Three electrons on a sphere around a monopole

Three electrons move on a continuous sphere of radius R = 0.5 bohr, pierced evenly by two flux quanta (all Landau levels, no Zeeman term). In units of R and ħ²/mR², and with kinetic momenta π, H = Σ½πᵢ² + ΣV over three pairs, with V = 0.5/r along the chord r. E is the lowest level with S = 1/2, L = 4.

Bounds are rounded outwards (lower ones down, upper ones up). Gaps come from the printed numbers.

Shells l = 1, 2, 3, 4, … have energies 0.5, 2.5, 5.5, 9.5, … This symmetry first occurs in the configuration (1)²(2), and has 1, 2, 2, 1, 6, 7, 3, … multiplets at kinetic energies 3.5, 5.5, 6.5, 7.5, 8.5, 10.5, 11.5, … So r ≤ 2 gives E ≥ 3.5 + 3 × 0.25 = 4.25.

In Legendre polynomials 1/r = ΣPₖ and r = 4/3 − (4/5)P₁ − (4/21)P₂ − (4/45)P₃ − … By exchange symmetry and angular momentum J, that state and the first of some other symmetries have these numbers of pairs.
pair | J | ⟨1/r⟩ = ⟨P₀⟩ + ⟨P₁⟩ + … | ⟨r⟩ | S = 1/2, L = 4 | S = 3/2, L = 3 | S = 3/2, L = 2 | S = 3/2, L = 1
(1)², antisymmetric | 1 | 1 − 1/4 − 1/20 = 7/10 | 54/35 | 0 | 1 | 1 | 1
(1)², symmetric | 2 | 1 + 1/4 + 1/100 = 63/50 | 198/175 | 1 | 0 | 0 | 0
(1)(2), antisymmetric | 1 | 1 − 3/10 + 1/10 − 3/35 = 5/7 | 164/105 | 0 | 0 | 9/10 | 1/2
(1)(2), antisymmetric | 2 | 1 + 1/15 − 1/5 − 1/35 = 88/105 | 416/315 | 0 | 2/3 | 1/6 | 3/2
(1)(2), antisymmetric | 3 | 1 − 2/15 − 4/35 − 1/245 = 110/147 | 3224/2205 | 3/2 | 4/3 | 14/15 | 0
(1)(2), symmetric | 3 | 1 + 7/15 + 3/35 + 1/245 = 1144/735 | 416/441 | 1/2 | 0 | 0 | 0
For S = 1/2, L = 4, first order is 3.5 + 0.5 × (1.2600 + 1.1224 + 0.7782), so E ≤ 5.081. Bazley's V ≥ Π(ΠV⁻¹Π)⁻¹Π, with Π projecting on this configuration, puts 1/⟨r⟩ for ⟨1/r⟩, giving 3.5 + 0.5 × (0.8838 + 1.0259 + 0.5300) ≈ 4.720. The untouched levels start at 5.5, so E ≥ 4.719.

Projecting V + c on all products under a kinetic cut leaves the others above cut − 3c. For example 1/(V + 11.5) ≈ 0.0835 − 0.00307P₁ − 0.00278P₂ − 0.00256P₃ − … Against Rayleigh–Ritz there, relative to the Coulomb shift 1.48:
cut | multiplets | c | lower | upper | gap | time
8.5 | 6 | 1.1 | 4.895 | 5.010 | 7.8% | 10 ms
12.5 | 22 | 2.5 | 4.931 | 4.996 | 4.4% | 40 ms
17.5 | 48 | 4.1 | 4.946 | 4.990 | 3.0% | 80 ms
26.5 | 126 | 7.1 | 4.957 | 4.986 | 2.0% | 0.28 s
39.5 | 272 | 11.5 | 4.964 | 4.984 | 1.4% | 2.3 s
At the last cut c = 0 would give 4.933. Altogether 4.964 ≤ E ≤ 4.984. In the trial state's main configurations, the projected (and trial) state has weight 0.975 (0.972) in (1)²(2), 0.015 (0.017) in (1)(2)², 0.006 (0.007) in (1)²(3), 0.001 (0.002) in (2)³ and 0.001 (0.002) in (1)(2)(3), and its pairs average P₁ ≈ 0.010 (0.007), P₂ ≈ −0.059 (−0.061) and P₃ ≈ −0.007 (−0.008).

The same method encloses those other symmetries' lowest levels.
symmetry | first in | first order | lowest level | against E
S = 3/2, L = 3 | (1)²(2) | 3.5 + 0.5 × (0.7000 + 0.5587 + 0.9977) ≈ 4.628 | [4.61414, 4.61447] | 0.34953 to 0.36986 below
S = 3/2, L = 2 | (1)²(2) | 3.5 + 0.5 × (0.7000 + 0.6429 + 0.1397 + 0.6984) ≈ 4.591 | [4.58035, 4.58069] | 0.38331 to 0.40365 below
S = 3/2, L = 1 | (1)²(2) | 3.5 + 0.5 × (0.7000 + 0.3571 + 1.2571) ≈ 4.657 | [4.64807, 4.64853] | 0.31547 to 0.33593 below